¹⁰B in the p3/2–p1/2 shell model with a surface delta force, spin 3

¹⁰B is modelled as three protons and three neutrons outside an inert ⁴He core, in the finite basis of the orbits 0p3/2 and 0p1/2 at ε = 0 and 3 MeV. They interact only through the surface delta force −4πA δ(Ω₁₂), with all radial integrals set to 1 and A = 1.2 MeV for pairs of isospin 0 and 2 MeV for isospin 1. Bound E, the lowest of the 18 levels with spin I = 3.

After allowing for any numerical error, bounds are rounded outwards (lower ones down, upper ones up). Gaps come from the printed numbers.

Diagonal elements of the interaction V, in MeV:
p3/2–p3/2, J = 0…3: −4.00, −1.44, −0.80, −1.44
p3/2–p1/2, J = 1, 2: −2.40, −1.44 (T = 0) and 0, −1.60 (T = 1)
p1/2–p1/2, J = 0, 1: −2.00, −1.20
Between J = 0 pairs in p3/2, p1/2, V ≈ [−4.00, −2.83; −2.83, −2.00].

Average over all determinants of protons (p3/2)³, neutrons (p3/2)³. Pair counts times means of the unrounded V, isospin 0 then 1, are 5.625·(−1.440) + 9.375·(−1.333) for p3/2–p3/2. With Σε = 0, this centroid, taken without regard to spin, is −20.60.

H is the sum over 15 pairs of V + (ε₁ + ε₂)/5, whose lowest eigenvalues, with their (J, T), are at least −5.650 (0, 1), −3.230 (1, 0), −2.036 (2, 1) and −1.441 (3, 0). So E ≥ 15·(−5.650) ≥ −84.75. By Yang's bound one pair state holds at most 6·8/(2·12) = 2 pairs, so filling the multiplets gives E ≥ 6·(−5.650) + 6·(−3.230) + 3·(−2.036) ≥ −59.39.

Minimizing ⟨H⟩ over two-body density matrices that obey necessary conditions gives a lower bound. Coupled to good angular momentum, the matrix has 15 entries, with ⟨I²⟩ = 12 (which fixes the spin only on average). D, Q and G require ⟨O†O⟩ ≥ 0 for O = aa, a†a† and a†a, and T1 and T2 require ⟨O†O + OO†⟩ ≥ 0 for a†a†a† and a†a†a, in blocks labelled by the rank and isospin of O. Where a row's optimum clearly violates a block not yet imposed, one is named.
conditions | blocks, largest size | E ≥ | gap | violated eigenvalue | time
D | 6, 3 | −52.96 | 1031% | G(1, 0): −1.2 | 10 ms
DQ | 12, 3 | −51.03 | 964% | G(1, 0): −2.0 | 20 ms
DG | 14, 4 | −27.04 | 125% | Q(1, 0): −0.0022 | 30 ms
DQG | 20, 4 | −27.04 | 125% | T2(1/2, 1/2): −0.19 | 30 ms
+T1 | 27, 5 | −24.78 | 46% | T2(1/2, 3/2): −0.12 | 30 ms
+T2 | 36, 17 | −23.81 | 12% | – | 70 ms
From above, diagonalization (26 states, 20 ms) gives −23.46. So −23.81 ≤ E ≤ −23.46 MeV, with the lower bound from the +T2 row, whose own certificate isn't printed. Gaps to that upper bound are shares of 2.86 MeV, the trial state's gain below the centroid.

In the trial state, the DQG certificate's squares make up its gap of 3.58 MeV (G 98%, Q 2%). Of its 8 G blocks, these matter most. Listed, from unrounded values, are the lowest eigenvalue at the DQ optimum, the MeV lost if the block is dropped, its squares' value in the trial state, and the main transitions in its leading square.
block | eigenvalue | loss | value | transitions
(1, 0) | −2.00 | 7.3 | 1.30 | 63% p1/2→p3/2, 21% p3/2→p1/2, 13% p1/2→p1/2
(0, 1) | −0.83 | 5.3 | 0.01 | 60% p3/2→p3/2, 40% p1/2→p1/2
(1, 1) | −0.77 | 1.6 | 1.67 | 45% p1/2→p3/2, 41% p3/2→p3/2, 11% p3/2→p1/2
(2, 0) | −0.98 | 0.34 | 0.51 | 68% p1/2→p3/2, 32% p3/2→p1/2

The orbits' occupations (uncertified), and the number of pairs in the fullest J = 0 isotriplet:
optimum | p3/2 | p1/2 | pairs
DQ | 4.00 | 2.00 | 8.50
DQG | 4.85 | 1.15 | 2.41
+T1 | 5.19 | 0.81 | 2.00
+T2 | 5.39 | 0.61 | 1.53
diagonalization | 5.45 | 0.55 | 1.38

The lowest level of each of these spins, with the same H, has these two lower bounds and upper bound:
I | DQG | +T2 | E ≤
0 | −31.14 | −27.80 | −27.12
1 | −30.51 | −27.54 | −24.03
2 | −29.24 | −26.20 | −23.63
3 | −27.04 | −23.81 | −23.46
4 | −23.78 | −19.70 | −19.05
5 | −18.80 | −13.45 | −13.43
These figures can't order I = 1 against I = 0. Above the I = 0 level, I = 2 lies at 0.92 to 4.17, I = 3 lies at 3.31 to 4.34 and I = 4 lies at 7.42 to 8.75 MeV, and I = 5 lies above it too.